Quantum free energy of scalar vibrations on the face-centred cubic lattice with second neighbours at T = 1/8

The infinite face-centred cubic lattice with second neighbours has a site at each integer (r₁,r₂,r₃). Bonds join sites that differ by (1,0,0), (0,1,0), (0,0,1), (1,−1,0), (1,0,−1), (0,1,−1), (1,−1,−1), (1,−1,1) or (1,1,−1). Each site has one displacement u, with mass 1. Bonds have energy ½κ(u − u′)², with κ = 1 on every bond. With ħ and Boltzmann's constant 1, bound W, the excess of the quantum over the classical free energy per mode.

Bounds are rounded outwards (lower ones down, upper ones up), and the gaps between them come from the printed numbers.

W is the mean of g = T ln(sinh y/y), y = 4√x, over the eigenvalues x = ω² of D, the matrix of force constants. As a sum of T ln(1 + x/ν²) over Matsubara frequencies ν, g(x) has derivatives of alternating sign. The largest absolute row sum of D is 36, so x ≤ 36.

Summing the squares in a row of Dᵏ gives the diagonal of D²ᵏ.
D²: 18² + 18×1² = 342; D⁴: 342² + 6×32² + 12×28² + 24×4² + 12×3² + 24×2² + 6×1² = 133110; D⁶: 6684² + 6×843² + 12×645² + 24×162² + 12×126² + 24×78² + 6×42² + 8×21² + 48×15² + 24×9² + 12×7² + 24×6² + 24×3² + 6×1² = 54926964.

For k = 0, 1, …, the moments mₖ = ⟨xᵏ⟩ begin 1, 18, 342, 6684, 133110, 2688588, 54926964, 1132948296. The means of (36 − x)xᵏ begin 18, 306, 5628, 107514, 2103372, 41862204.

A Gauss, Radau or Lobatto rule replaces the spectrum by a few weighted nodes with the same moments up to order K, fixing none, one or both ends of x's range as nodes. The others are the roots of a polynomial that is orthogonal under the weight which vanishes at those ends. The rule integrates a Hermite interpolant of g, whose remainder has one sign, so rules with a node at 0 give lower bounds and the others upper bounds.
K = 1: Lobatto gives (1/2) g(0) + (1/2) g(36), so W ≥ 1.258.
   Gauss gives g(18), so W ≤ 1.681.
K = 2: Radau gives (1/19) g(0) + (18/19) g(19), so W ≥ 1.644.
   Radau gives (18/19) g(17) + (1/19) g(36) ≈ 1.5390 + 0.1324, so W ≤ 1.672.
K = 3: Lobatto gives (71/1876) g(0) + 0.944893 g(938/51) + (31/1796) g(36) ≈ 0 + 1.608565 + 0.043429, so W ≥ 1.651.
   Gauss, from the roots of 3x² − 88x + 558, gives 0.1911 g((44 − √262)/3) + 0.8089 g((44 + √262)/3) ≈ 0.215 + 1.450, so W ≤ 1.665.
K = 4: Radau, from the roots of 93x² − 3057x + 23549, gives 0.01397 g(0) + 0.27487 g(12.323) + 0.71116 g(20.548) ≈ 0 + 0.36786 + 1.29263, so W ≥ 1.6604.
   Radau, from the roots of 213x² − 5919x + 34025, gives 0.149126 g(8.12274) + 0.847482 g(19.6660) + 0.003392 g(36) ≈ 0.15422 + 1.50107 + 0.00853, so W ≤ 1.6639.
K = 5: Lobatto, from the roots of 6805x² − 214128x + 1547319, gives 0.01126 g(0) + 0.224077 g(11.2441) + 0.763572 g(20.2222) + 0.001093 g(36) ≈ 0 + 0.283556 + 1.374889 + 0.002750, so W ≥ 1.6611.
   Gauss, from the roots of 329x³ − 13626x² + 165777x − 522930, gives 0.0578083 g(4.8835) + 0.38249 g(15.404) + 0.559706 g(21.128) ≈ 0.0431 + 0.5858 + 1.0342, so W ≤ 1.6631.
K = 6: Radau, from the roots of 87155x³ − 3966921x² + 55659714x − 228995793, gives 0.005519 g(0) + 0.087028 g(7.3148) + 0.447267 g(16.7277) + 0.46019 g(21.473) ≈ 0 + 0.08424 + 0.71964 + 0.85841, so W ≥ 1.66229.
   Radau, from the roots of 522595x³ − 20825739x² + 240587202x − 699927975, gives 0.048866 g(4.4002) + 0.328263 g(14.5945) + 0.6226351 g(20.85595) + 0.0002361 g(36) ≈ 0.034025 + 0.486705 + 1.141684 + 0.000594, so W ≤ 1.66301.

Gaps are relative to the last row's midpoint, W ≈ 1.66, and some odd K are skipped.
K | W ≥ | W ≤ | gap/W
6 | 1.66229 | 1.66301 | 0.043%
7 | 1.66241 | 1.66287 | 0.028%
8 | 1.66263 | 1.66285 | 0.013%
10 | 1.662727 | 1.662799 | 0.0043%
12 | 1.662756 | 1.662784 | 0.0017%
14 | 1.662766 | 1.662778 | 0.00072%
16 | 1.6627701 | 1.6627748 | 0.00028%
These rules and 16 exact moments took 0.1 s. The Wigner–Kirkwood series begins 6 − 304/5 + 1140736/945 − 1009664/35 ≈ −27695, with growing terms. Over a range of T, K = 8 gives:
T | W ≥ | W ≤
1/2 | 1.042520 | 1.042522
1/4 | 1.398454 | 1.398498
1/8 | 1.66263 | 1.66285
1/16 | 1.83792 | 1.83834
1/32 | 1.94717 | 1.94775

The derivatives of √x and ln x alternate too, so the K = 16 rules put the zero-point energy per mode at 2.100257 ≤ ⟨ω⟩/2 ≤ 2.100332. For the classical free energy T⟨ln(ω/T)⟩ they give only the upper bound 0.4376, since the lower rule has a node at ω = 0.